Bounds on the magnetization of the t–J model on a chain with triangles, pentagons and four sites per cell at n = 3/4

Spin-½ electrons move on an infinite one-dimensional lattice with sites A, B, C and D in each cell, and the operators c are projected so that no site is doubly occupied. Each cell's bonds, with the far end's cell offset in brackets, are of four types:
  α: A–B
  β: A–D, B–D
  γ: B–C(1), C–A(1)
  δ: C–C(1)
Coordination numbers are 3 for A and B, 4 for C, and 2 for D.

  H = Σ_bonds [−t T_ij + J(S_i·S_j − (1/4) n_i n_j)],

with T_ij = Σ_σ (c†_iσ c_jσ + h.c.), n_i = n_i↑ + n_i↓ and S_i the spin at i. Here t = 1 and J = 0.4. There are n = 3/4 electrons per site, or 3 per cell. Let m be twice the total Sᶻ per site, and e(m) the lowest energy per site at that m. How large can m be in a ground state, with and without a field term −b m?

Bounds are rounded outwards (lower ones down, upper ones up), the lines' intercepts down and trial values Φ up. Percentages come from the printed numbers, and the percentage of saturation is rounded up.

Lower bounds come from Anderson's argument. In a symmetry-averaged state equivalent terms have equal means, so one cell of H − μ Σ n_i − 2bSᶻ has the same mean as any cluster operator h with the same total coefficient for each type of term. That mean is at least the lowest level of h over all particle numbers. The equivalent sites are A ~ B. The coefficients are optimized on the sites A0 B0 C0 D0 C1, and then on A0 B0 C0 D0 C1 A2 B2 C2 D2, there with T_ij and S_i·S_j allowed on further pairs, in 4 s a point. Sites are named by position, so B1 is site B of cell 1. Upper bounds are from matrix-product states of bond dimension up to 56. The gap between the two is given relative to the energy 0.710 that the lowest trial state gains over uncorrelated sites, filled at random. These have energy −0.084.

At m = 1/12, with sites numbered from 1 as listed, the coefficients on five sites, at μ = 1.34 and b = 0.12, round to
  h = −T_12 − 0.8 T_14 − 1.2 T_24 − 2 T_25 − T_35 + 0.4 S_1·S_2 + 0.02 S_1·S_4 + 0.78 S_2·S_4 + 0.8 S_2·S_5 + 0.4 S_3·S_5 − 0.1 n_1 n_2 − 0.75 n_1 n_4 + 0.55 n_2 n_4 − 0.2 n_2 n_5 − 0.1 n_3 n_5 − 0.2 n_1 − 2.48 n_2 − 0.23 n_3 − 1.11 n_5 − 1.34 n_4 − 0.15 Sᶻ_1 − 0.33 Sᶻ_2 − 0.13 Sᶻ_3 − 0.11 Sᶻ_5 − 0.24 Sᶻ_4.
With 0, 1, 2, … electrons the lowest levels are about 0.00, −4.70, −6.71, −7.637, −7.638, −7.09. The proved minimum gives e ≥ [−7.6382 + 1.34 × 3 + 0.12 × 1/3]/4 ≥ −0.895.

At m = 7/12, the coefficients on five sites, at μ = 1.04 and b = 0.52, round to
  h = −T_12 − 0.88 T_14 − 1.12 T_24 − 2 T_25 − T_35 + 0.4 S_1·S_2 + 0.61 S_1·S_4 + 0.19 S_2·S_4 + 0.8 S_2·S_5 + 0.4 S_3·S_5 − 0.1 n_1 n_2 − 0.33 n_1 n_4 + 0.13 n_2 n_4 − 0.2 n_2 n_5 − 0.1 n_3 n_5 + 0.04 n_1 − 2.12 n_2 − 0.14 n_3 − 0.9 n_5 − 1.04 n_4 − 0.82 Sᶻ_1 − 1.26 Sᶻ_2 − 0.24 Sᶻ_3 − 0.8 Sᶻ_5 − 1.04 Sᶻ_4.
The levels are about 0.00, −4.78, −6.71, −7.204, −7.211, −6.44. The proved minimum gives e ≥ [−7.2115 + 1.04 × 3 + 0.52 × 7/3]/4 ≥ −0.720. A separate certificate, not shown, has less rounded coefficients, and its own minimum over all particle numbers gives −0.719.

The table's other lower bounds, including all those on 9 sites, come from separate certificates that are not shown. Unless stated otherwise, what follows uses the better lower bound in each row. Full polarization is m = 3/4. Each certificate holds at every m, as a line of slope b below e(m).
m | lower bound, 5 sites | lower bound, 9 sites | upper bound | gap | the better bound's line
0 | −0.898 | −0.833 | −0.794 | 5.5% | −0.833
1/12 | −0.895 | −0.829 | −0.787 | 5.9% | −0.841 + 0.141m
1/4 | −0.855 | −0.783 | −0.753 | 4.2% | −0.876 + 0.37m
5/12 | −0.793 | −0.715 | −0.668 | 6.6% | −0.933 + 0.521m
1/2 | −0.759 | −0.667 | −0.636 | 4.4% | −0.966 + 0.598m
7/12 | −0.719 | −0.616 | −0.587 | 4.1% | −0.978 + 0.62m
3/4 | −0.625 | −0.504 | −0.495 | 1.3% | –
At full polarization any large enough b will do, so no line is listed.

Without a field, no line may lie above a trial energy at the ground state's m. Here the state with m = 0 reaches −0.794, so m ≤ (−0.794 + 0.876)/0.37 ≤ 0.23. That is 31% of saturation at most. By convexity and spin reversal e(0) is the minimum, so full polarization costs at least −0.504 + 0.794 = 0.29 and at most −0.495 + 0.833 = 0.338 per site. To beat the state with m = 1/2, saturation needs b ≥ (−0.504 + 0.636)/0.25 ≥ 0.528.

In a field, m minimizes e − bm. A line a + sm and a trial value Φ of e − bm then require a + (s − b)m ≤ Φ.
  At b = 0.1 the state with m = 1/12 reaches −0.795, so m ≤ (−0.795 + 0.876)/(0.37 − 0.1) ≤ 0.30.
  At b = 0.2 the state with m = 1/12 reaches −0.803, so m ≤ (−0.803 + 0.933)/(0.521 − 0.2) ≤ 0.41.
  At b = 0.4 the state with m = 1/4 reaches −0.853, so m ≥ (−0.853 + 0.833)/(0 − 0.4) ≥ 0.05 and m ≤ (−0.853 + 0.978)/(0.62 − 0.4) ≤ 0.57.
  At b = 0.5 the state with m = 1/2 reaches −0.886, so m ≥ (−0.886 + 0.841)/(0.141 − 0.5) ≥ 0.12.

Convexity also brackets the field that holds a given m between chords (lower limits under 0.01 are left out):
  m = 1/12: b ≤ (−0.753 + 0.829)/(1/6) ≤ 0.46
  m = 1/4: b ≥ (−0.783 + 0.794)/0.25 ≥ 0.04 and b ≤ (−0.495 + 0.783)/0.5 ≤ 0.58
  m = 5/12: b ≥ (−0.715 + 0.753)/(1/6) ≥ 0.22 and b ≤ (−0.495 + 0.715)/(1/3) ≤ 0.66
  m = 1/2: b ≥ (−0.667 + 0.753)/0.25 ≥ 0.34 and b ≤ (−0.495 + 0.667)/0.25 ≤ 0.69
  m = 7/12: b ≥ (−0.616 + 0.753)/(1/3) ≥ 0.41 and b ≤ (−0.495 + 0.616)/(1/6) ≤ 0.73